The least kinetic energy at given moments

(a) A state of a plane rotor has ⟨c⟩ = 0, ⟨c²⟩ = 13/18, ⟨c³⟩ = 0, ⟨c⁴⟩ = 29/48, ⟨c⁵⟩ = 0 and ⟨c⁶⟩ = 17/32, where c = cos θ and θ is its angle. Bound the least possible value T of ‖∇ψ‖² for such a state, with ‖ψ‖ = 1.
(b) As in (a), with ⟨c⟩ = 10/37, ⟨c²⟩ = 107/148, ⟨c³⟩ = 8/37, ⟨c⁴⟩ = 179/296, ⟨c⁵⟩ = 55/296 and ⟨c⁶⟩ = 1259/2368.
(c) As in (a), with ⟨c⟩ = 1/2, ⟨c²⟩ = 29/40, ⟨c³⟩ = 2/5, ⟨c⁴⟩ = 97/160, ⟨c⁵⟩ = 11/32 and ⟨c⁶⟩ = 341/640.

Bounds are rounded outwards (lower ones down, upper ones up). Gaps and percentages come from the rounded numbers as printed.

(a) Every real W(θ) gives T ≥ ⟨W′ − W²⟩. For W = ΣaᵢWᵢ that is a·b − a·Ma, with bᵢ = ⟨Wᵢ′⟩ and Mᵢⱼ = ⟨WᵢWⱼ⟩, and it is largest at Ma = b/2.

Take W₁ = sin θ:
  b₁ = ⟨c⟩ = 0
  M₁₁ = ⟨−c² + 1⟩ = −13/18 + 1 = 5/18
That gains nothing, as the odd moments vanish.

Add W₂ = c sin θ:
  b₂ = ⟨2c² − 1⟩ = 13/9 − 1 = 4/9
  M₁₂ = ⟨−c³ + c⟩ = 0
  M₂₂ = ⟨−c⁴ + c²⟩ = −29/48 + 13/18 = 17/144
The best field is W = (32c/17) sin θ, so T ≥ ((32/17)·(4/9))/2 = 64/153 > 0.4183.

Add W₃ = c² sin θ:
  b₃ = ⟨3c³ − 2c⟩ = 0
  M₁₃ = ⟨−c⁴ + c²⟩ = −29/48 + 13/18 = 17/144
  M₂₃ = ⟨−c⁵ + c³⟩ = 0
  M₃₃ = ⟨−c⁶ + c⁴⟩ = −17/32 + 29/48 = 7/96
That gains nothing, as the odd moments vanish.

The given moments are those of ψ = 1 + 2c², as follows from ⟨cⁿ⁺²⟩/⟨cⁿ⟩ = (n + 1)/(n + 2) and odd moments vanishing on the bare measure. In those averages
  norm = ⟨4c⁴ + 4c² + 1⟩ = 3/2 + 2 + 1 = 9/2
  kinetic = ⟨−16c⁴ + 16c²⟩ = −6 + 8 = 2
so T ≤ 2/(9/2) = 4/9 < 0.4445.

So 0.4183 ≤ T ≤ 0.4445, a gap of 5.9% of the upper bound.

(b) Take W₁ = sin θ:
  b₁ = ⟨c⟩ = 10/37
  M₁₁ = ⟨−c² + 1⟩ = −107/148 + 1 = 41/148
The best field is W = (20/41) sin θ, so T ≥ ((20/41)·(10/37))/2 = 100/1517 > 0.0659.

Add W₂ = c sin θ:
  b₂ = ⟨2c² − 1⟩ = 107/74 − 1 = 33/74
  M₁₂ = ⟨−c³ + c⟩ = −8/37 + 10/37 = 2/37
  M₂₂ = ⟨−c⁴ + c²⟩ = −179/296 + 107/148 = 35/296
The best field is W = (2386c/1307 + 172/1307) sin θ, so T ≥ ((172/1307)·(10/37) + (2386/1307)·(33/74))/2 = 41089/96718 > 0.4248.

Add W₃ = c² sin θ:
  b₃ = ⟨3c³ − 2c⟩ = 24/37 − 20/37 = 4/37
  M₁₃ = ⟨−c⁴ + c²⟩ = −179/296 + 107/148 = 35/296
  M₂₃ = ⟨−c⁵ + c³⟩ = −55/296 + 8/37 = 9/296
  M₃₃ = ⟨−c⁶ + c⁴⟩ = −1259/2368 + 179/296 = 173/2368
The best field is W = (−52656c²/68363 + 128386c/68363 + 30772/68363) sin θ, so T ≥ ((30772/68363)·(10/37) + (128386/68363)·(33/74) − (52656/68363)·(4/37))/2 > 0.4379.

The given moments are those of ψ = 1 + c/2 + 2c², as follows from ⟨cⁿ⁺²⟩/⟨cⁿ⟩ = (n + 1)/(n + 2) and odd moments vanishing on the bare measure. In those averages
  norm = ⟨4c⁴ + 2c³ + 17c²/4 + c + 1⟩ = 3/2 + 17/8 + 1 = 37/8
  kinetic = ⟨−16c⁴ − 4c³ + 63c²/4 + 4c + 1/4⟩ = −6 + 63/8 + 1/4 = 17/8
so T ≤ (17/8)/(37/8) = 17/37 < 0.4595.

So 0.4379 ≤ T ≤ 0.4595, a gap of 4.7% of the upper bound. The successive lower bounds 0.0659, 0.4248 and 0.4379 reach 14%, 92.4% and 95.3% of it.

(c) Take W₁ = sin θ:
  b₁ = ⟨c⟩ = 1/2
  M₁₁ = ⟨−c² + 1⟩ = −29/40 + 1 = 11/40
The best field is W = (10/11) sin θ, so T ≥ ((10/11)·(1/2))/2 = 5/22 > 0.2272.

Add W₂ = c sin θ:
  b₂ = ⟨2c² − 1⟩ = 29/20 − 1 = 9/20
  M₁₂ = ⟨−c³ + c⟩ = −2/5 + 1/2 = 1/10
  M₂₂ = ⟨−c⁴ + c²⟩ = −97/160 + 29/40 = 19/160
The best field is W = (236c/145 + 46/145) sin θ, so T ≥ ((46/145)·(1/2) + (236/145)·(9/20))/2 = 323/725 > 0.4455.

Add W₃ = c² sin θ:
  b₃ = ⟨3c³ − 2c⟩ = 6/5 − 1 = 1/5
  M₁₃ = ⟨−c⁴ + c²⟩ = −97/160 + 29/40 = 19/160
  M₂₃ = ⟨−c⁵ + c³⟩ = −11/32 + 2/5 = 9/160
  M₃₃ = ⟨−c⁶ + c⁴⟩ = −341/640 + 97/160 = 47/640
The best field is W = (−339c²/233 + 433c/233 + 803/932) sin θ, so T ≥ ((803/932)·(1/2) + (433/233)·(9/20) − (339/233)·(1/5))/2 = 9097/18640 > 0.4880.

The given moments are those of ψ = 1 + c + 2c², as follows from ⟨cⁿ⁺²⟩/⟨cⁿ⟩ = (n + 1)/(n + 2) and odd moments vanishing on the bare measure. In those averages
  norm = ⟨4c⁴ + 4c³ + 5c² + 2c + 1⟩ = 3/2 + 5/2 + 1 = 5
  kinetic = ⟨−16c⁴ − 8c³ + 15c² + 8c + 1⟩ = −6 + 15/2 + 1 = 5/2
so T ≤ (5/2)/5 = 1/2 = 0.5.

So 0.4880 ≤ T ≤ 0.5000, a gap of 2.4% of the upper bound. The successive lower bounds 0.2272, 0.4455 and 0.4880 reach 45%, 89% and 97.6% of it.